Bazley's bounds for two particles in a three-dimensional trap, with van der Waals repulsion

Two particles in ℝ³ have H = ½(p₁² + p₂² + r₁² + r₂²) + V in oscillator units, with V = 3000/r⁶ at distance r. E is the lowest level with relative angular momentum 4 (as for bosons) and an unexcited centre of mass.

Bounds are rounded outwards (lower ones down, upper ones up). Gaps come from the printed numbers.

Write the state as f(r) times the free r⁴ exp(−r²/4). On f, H = 7 + K + V, and means ⟨…⟩ have the weight r¹⁰ exp(−r²/2). Here Krᵏ = k rᵏ − k(k + 9) rᵏ⁻², so Kr² = −22 + 2r². ⟨Krᵏ⟩ = 0 gives ⟨r⁻⁶⟩ = 1/315, ⟨r⁻⁴⟩ = 1/63, ⟨r⁻²⟩ = 1/9, ⟨r²⟩ = 11, ⟨r⁴⟩ = 143, ⟨r⁶⟩ = 2145, ⟨r⁸⟩ = 36465 and ⟨r¹⁰⟩ = 692835.

K has eigenfunctions f₀ = 1 and f₁ = 1 − (1/11)r², at 0 and 2, and ⟨f₁²⟩ = ⟨1 − (2/11)r² + (1/121)r⁴⟩ = 1 − 2 + 13/11 = 2/11. If P projects on the first n, Schwarz's inequality gives Bazley's V ≥ P(PV⁻¹P)⁻¹P. K plus this smaller operator is an n × n matrix with all other levels untouched, so its levels are lower bounds. V⁻¹ = r⁶/3000 needs
⟨f₀|r⁶|f₀⟩ = ⟨r⁶⟩ = 2145
⟨f₀|r⁶|f₁⟩ = ⟨r⁶ − (1/11)r⁸⟩ = 2145 − 3315 = −1170
⟨f₁|r⁶|f₁⟩ = ⟨r⁶ − (2/11)r⁸ + (1/121)r¹⁰⟩ = 2145 − 6630 + 62985/11 = 13650/11.
Normalized, V⁻¹ ≈ [[0.7150, −0.9146], [−0.9146, 2.275]], which is inverted before rounding.
n = 1 gives the level 3000/2145 ≈ 1.399 < 2, so E − 7 ≥ 1.398.
For n = 2, inverting and adding K gives [[2.87947, 1.15765], [1.15765, 2.90498]], with lowest eigenvalue 2.892225 − √(0.012755² + 1.15765²) ≈ 1.735 < 4, so E − 7 ≥ 1.734.

From above, ⟨1/r⁶ − (1/11)/r⁴⟩ = 1/315 − 1/693 = 2/1155 and ⟨1/r⁶ − (2/11)/r⁴ + (1/121)/r²⟩ = 1/315 − 2/693 + 1/1089 = 46/38115 give the Ritz matrix [[9.524, 12.183], [12.183, 21.913]], with lowest eigenvalue 15.7185 − √(6.1945² + 12.183²) ≈ 2.051. Here are the bounds on E − 7, with gaps relative to V's shift of this level, about 1.78.
n | lower | upper | gap
1 | 1.398 | 9.524 | 457%
2 | 1.734 | 2.052 | 18%
4 | 1.759 | 1.788 | 1.6%
8 | 1.7804 | 1.7817 | 0.073%
16 | 1.780808 | 1.780843 | 0.0020%
32 | 1.78082095 | 1.78082119 | 1.3×10⁻⁵%
Inner projections and Rayleigh–Ritz on 24 powers of r, odd ones included (0.23 s), give 1.780821031 ≤ E − 7 ≤ 1.780821052. Altogether 8.780821031 ≤ E ≤ 8.780821052.